Temple and Schur bounds for Mn₃Fe as a cubane

Sites 1, 2, 3 are Mn²⁺ (s = 5/2); site 4 is Fe³⁺ (s = 5/2). H = Σ J Sᵢ·Sⱼ over 6 bonds (model values, cm⁻¹):
J = 5 on 2–4
J = 4 on 1–2, 1–3, 3–4
J = 3 on 1–4, 2–3
Bound E(S), the lowest energy of total spin S, and find the ground state's spin.

Bounds are rounded outwards (lower ones down, upper ones up), and the squared elements w and the terms of Schur's sum are rounded up. Errors and differences come from the printed numbers.

With S(…) summing spins, H is H₀ = 3 S₁·S₄ + 3 S₂·S₃ + 4 S(1,4)·S(2,3) plus V = S₂·S₄. If S(1,4) and S(2,3) have spins a and b, H₀ has Kambe's levels ε = −0.5 a(a+1) − 0.5 b(b+1) + 2 S(S+1) − 52.5. Also S₂·S₄ ≥ −(5/2)×(5/2 + 1) = −8.75.

By Weyl, a sector's nth level is at least its nth ε − 8.75; ρ is this bound for n = 2. Its first Kambe state has ⟨H⟩ = η ≥ E, where each bond of V adds J × projection factors × the dot product of the groups it joins. V's squared elements w to other states follow from 6j symbols, and only nonzero ones are listed. Temple gives E ≥ η − Σw/(ρ − η) if η < ρ. The Schur complement gives E ≥ L if L < ρ and Σ w/(ε − 8.75 − L) ≤ η − L.

S = 0, 6 multiplets: (a, b) = (5, 5) at ε = −82.5, (4, 4) at −72.5, (3, 3) at −64.5, (2, 2) at −58.5, …
  η = −82.5 + 1×(1/2)×(1/2)×(−30) = −90, and ρ = −81.25.
  To (4, 4) at −72.5: w < 1.91
  Temple: E ≥ −90 − 1.91/8.75 ≥ −90.219.
  Schur: L = −90.214 works, as 1.91/8.964 ≤ 0.2131 ≤ 0.214.

S = 1, 15 multiplets: (a, b) = (5, 5) at ε = −78.5, (4, 5) at −73.5, (5, 4) at −73.5, (4, 4) at −68.5, …
  η = −78.5 + 1×(1/2)×(1/2)×(−29) = −85.75, and ρ = −82.25.
  To (4, 5) at −73.5: w = 3/8 = 0.375
  To (5, 4) at −73.5: w = 3/8 = 0.375
  To (4, 4) at −68.5: w < 1.834
  Temple: E ≥ −85.75 − 2.584/3.5 ≥ −86.489.
  Schur: L = −86.149 works, as 0.375/3.899 + 0.375/3.899 + 1.834/8.899 ≤ 0.0962 + 0.0962 + 0.2061 = 0.3985 ≤ 0.399.

Diagonalization certifies −90.154394 ≤ E(0) ≤ −90.154393. Errors from that upper end, relative to η − E ≈ −90 + 90.154393 = 0.154393, with Schur and Ritz keeping the lowest Kambe states exactly:
  Weyl: ≥ −91.25 (710%)
  Temple: ≥ −90.219 (42%)
  1 state: ≥ −90.214 (39%), ≤ −90 (100%)
  2 states: ≥ −90.1556 (0.78%), ≤ −90.1509 (2.3%)
  3 states: ≥ −90.154413 (0.013%), ≤ −90.154332 (0.040%)
Second-order perturbation theory, −90 − 1.91/10 ≈ −90.191, is too low by 24% of η − E.

For other spins Weyl gives E(2) ≥ −79.25 from (5, 5), E(3) ≥ −67.25 from (5, 5), E(4) ≥ −51.25 from (5, 5), and no less for the rest. So S = 0 is lowest, by between −86.149 + 90.154393 = 4.005393 and −85.75 + 90.154394 = 4.404394 cm⁻¹.